Spin conditions in density-matrix bounds: BiH₂ with Bi–H at 3.1 Å, (5e, 5o)

The model geometry is C2v, with these bond lengths in Å: each Bi–H 1.80. Angle: H1–Bi–H2 90°. From there Bi–H1 and Bi–H2 are set to 3.1 Å, the pieces moving rigidly. H is the Coulomb Hamiltonian of 5 electrons in the 5 natural orbitals of a ²B₁ CASSCF/def2-SVP (core potential on Bi) solution, with 10 inner orbitals (5 a₁, 1 a₂, 2 b₁, 2 b₂) kept full. This finite model is defined by its integrals in double precision, and its lower bounds say nothing about the continuum.

Orbitals (C2v labels; main atomic weights):
1 (a₁): σ(Bi–H); H 1s 50%, Bi 6p 49%
2 (b₂): σ(Bi–H); H 1s 51%, Bi 6p 48%
3 (b₁): Bi 6pπ
4 (b₂): σ*(Bi–H); Bi 6p 51%, H 1s 48%
5 (a₁): σ*(Bi–H); Bi 6p 50%, H 1s 48%

The determinant Φ with occupations |22100⟩ and unpaired spins up lies at −214.4302 hartree. E is H's lowest doublet eigenvalue, in millihartree (mEh) from there, and −E will be called the correlation energy. How much does each way of imposing the spin tighten the lower bound, and can the bounds order the doublet and the quartet of this H?

Energy bounds are rounded outwards (lower ones down, upper ones up). The gaps and percentages that follow come from the printed numbers.

⟨H⟩ is linear in the one- and two-electron density matrices (the moments), so its minimum under conditions that every state obeys is a lower bound, here certified in interval arithmetic. The minimizing moments are called the optimum. With annihilators a, occupations n = a†a and their total N, ⟨B†B⟩ ≥ 0 for any linear combination B of monomials aa (D), a†a† (Q) or a†a (G). For aaa (T1) or a†aa (T2), the three-electron terms cancel in ⟨B†B + BB†⟩ ≥ 0. T2′ is ⟨B†B + CC†⟩ ≥ 0, where C is of type a†aa and B adds single annihilators to it.

Full CI (19 ²B₁ functions) gives a state Ψ with the leading weights |22100⟩ 0.459, |11111⟩ 0.143, |20120⟩ 0.078, |02102⟩ 0.078, |21110⟩ 0.073, |12101⟩ 0.072 and occupations 1.472, 1.470, 1.000, 0.530, 0.528. With such a weight, Φ may lie well above the Hartree–Fock determinant, which would make relative gaps look smaller. Ψ proves E ≤ −172.196 and is numerically exact, so a lower bound's gap to that is its own slack. The lowest quartet (⁴B₁, led by |21110⟩ 0.356, |12101⟩ 0.355) is at most −156.091 and the lowest sextet (⁶B₁, led by |11111⟩ 1.00) is at most −135.4.

With only ⟨X(N − 5)⟩ = 0, for X = 1 or a†a, every spin is admitted. ⟨X(S_z − 1/2)⟩ = 0 admits every S ≥ 1/2. ⟨S²⟩ = 3/4 can also be put on spin-averaged moments. One can also fix ⟨S²⟩ together with any S_z of the doublet. In the top component, S_z = 1/2, which is Ψ's and has 3 ↑ and 2 ↓ electrons, ⟨S₋S₊⟩ = 3/4 − 1/2×3/2 = 0, so ⟨XS₊⟩ = 0 as well.

Lower bounds on E, with gaps over the correlation energy:
imposed | moments | DQG | DQG+T1 | DQG+T1+T2′ | seconds | ⟨S²⟩ at DQG
no spin | 70 | −179.45 (4.2%) | −174.26 (1.2%) | −172.300 (0.060%) | 0.05/0.05/0.1 | 0.82
S², averaged | 70 | −179.43 (4.2%) | −173.152 (0.56%) | −172.300 (0.060%) | 0.03/0.04/0.1 | 0.75
S_z = 1/2 alone | 153 | −175.81 (2.1%) | −172.557 (0.21%) | −172.238 (0.024%) | 0.06/0.1/0.3 | 0.77
S², S_z = 1/2, S₊ | 153 | −175.65 (2.0%) | −172.509 (0.18%) | −172.236 (0.023%) | 0.06/0.09/0.3 | 0.75

The top component closes 52% of the averaged DQG gap.

With S_z = 1/2 alone, the DQG optimum breaks ⟨XS₊⟩ = 0 for X = a†₃↓a₃↑.
term of XS₊ | Ψ | that optimum
a†₁↑a†₃↓a₃↑a₁↓ | −0.031 | −0.016
a†₂↑a†₃↓a₃↑a₂↓ | −0.032 | −0.023
n₃↓ − n₃↑n₃↓ | 0.125 | 0.137
a†₃↓a†₄↑a₄↓a₃↑ | −0.031 | −0.023
a†₃↓a†₅↑a₅↓a₃↑ | −0.031 | −0.017
sum | 0.000 | 0.058

Even in the top component, the DQG optimum violates T1, for example on orbitals 1, 2 [σ(Bi–H)] and 5 [σ*(Bi–H)]. Take B₁ = a₅↑a₂↓a₂↑ and B₂ = a₅↑a₁↓a₁↑ (braces are anticommutators).
rounded mean of | Ψ | DQG
{B₁†, B₁} = n₂↑n₂↓n₅↑ + (1−n₂↑)(1−n₂↓)(1−n₅↑) = 1 − n₂↑ − n₂↓ − n₅↑ + n₂↑n₂↓ + n₂↑n₅↑ + n₂↓n₅↑ | 0.220 | 0.220
{B₂†, B₂} = n₁↑n₁↓n₅↑ + (1−n₁↑)(1−n₁↓)(1−n₅↑) | 0.015 | −0.008
{B₁†, B₂} = [n₅↑ + (1−n₅↑)]a†₂↑a†₂↓a₁↓a₁↑ = a†₂↑a†₂↓a₁↓a₁↑ | 0.049 | 0.070
The last column's −0.008 for B₂ is already impossible, and the cross term makes it worse. For B = B₁ − 2B₂, ⟨B†B + BB†⟩ = 0.220 − 4×0.008 − 4×0.070 = −0.092, against 0.084 in Ψ. Alone, this 2×2 block gives E ≥ −175.47, closing 5.2% of the gap.

There too, the DQG optimum violates T2, for example on orbitals 1, 2 [σ(Bi–H)] and 4, 5 [σ*(Bi–H)]. Take B₁ = a†₁↑a₂↓a₂↑ and B₂ = a†₅↑a₄↑a₂↓.
rounded mean of | Ψ | DQG
{B₁†, B₁} = (1−n₁↑)n₂↑n₂↓ + n₁↑(1−n₂↑)(1−n₂↓) = n₁↑ − n₁↑n₂↑ − n₁↑n₂↓ + n₂↑n₂↓ | 0.201 | 0.200
{B₂†, B₂} = n₂↓n₄↑(1−n₅↑) + (1−n₂↓)(1−n₄↑)n₅↑ | 0.079 | 0.058
{B₁†, B₂} = −[n₂↓ + (1−n₂↓)]a†₂↑a†₅↑a₄↑a₁↑ = −a†₂↑a†₅↑a₄↑a₁↑ | −0.102 | −0.128
In the last column the cross term's size exceeds the Cauchy–Schwarz limit √(0.200×0.058) = 0.108. For B = B₁ + 2B₂, ⟨B†B + BB†⟩ = 0.200 + 4×0.058 − 4×0.128 = −0.080, against 0.109 in Ψ. Alone, this 2×2 block gives E ≥ −175.61, closing 1.2% of the gap.

With averaged moments, the DQG optimum violates T1, for example on orbitals 1, 2 [σ(Bi–H)] and 5 [σ*(Bi–H)]. Take B₁ = a₅↑a₂↓a₂↑ and B₂ = a₅↑a₁↓a₁↑.
rounded mean of | averaged Ψ | DQG
{B₁†, B₁} = n₂↑n₂↓n₅↑ + (1−n₂↑)(1−n₂↓)(1−n₅↑) = 1 − n₂↑ − n₂↓ − n₅↑ + n₂↑n₂↓ + n₂↑n₅↑ + n₂↓n₅↑ | 0.202 | 0.193
{B₂†, B₂} = n₁↑n₁↓n₅↑ + (1−n₁↑)(1−n₁↓)(1−n₅↑) | 0.015 | 0.001
{B₁†, B₂} = [n₅↑ + (1−n₅↑)]a†₂↑a†₂↓a₁↓a₁↑ = a†₂↑a†₂↓a₁↓a₁↑ | 0.049 | 0.077
In the last column the cross term's size exceeds the Cauchy–Schwarz limit √(0.193×0.001) = 0.014. For B = B₁ − 2B₂, ⟨B†B + BB†⟩ = 0.193 + 4×0.001 − 4×0.077 = −0.111, against 0.066 in the averaged Ψ.

The quartet is bounded with averaged moments and ⟨S²⟩ = 15/4. With the top component's bounds and the two trial energies, that encloses its height above the doublet.
conditions | quartet ≥ | at least | at most
DQG | −168.02 | −168.02 − (−172.196) = 4.176 | −156.091 − (−175.65) = 19.559
DQG+T1 | −159.02 | −159.02 − (−172.196) = 13.176 | −156.091 − (−172.509) = 16.418
DQG+T1+T2′ | −158.85 | −158.85 − (−172.196) = 13.346 | −156.091 − (−172.236) = 16.145
DQG proves that the doublet is the lower of the two in these orbitals, and the last rung pins the splitting to a width of 2.799, or 17% of the trial energies' difference.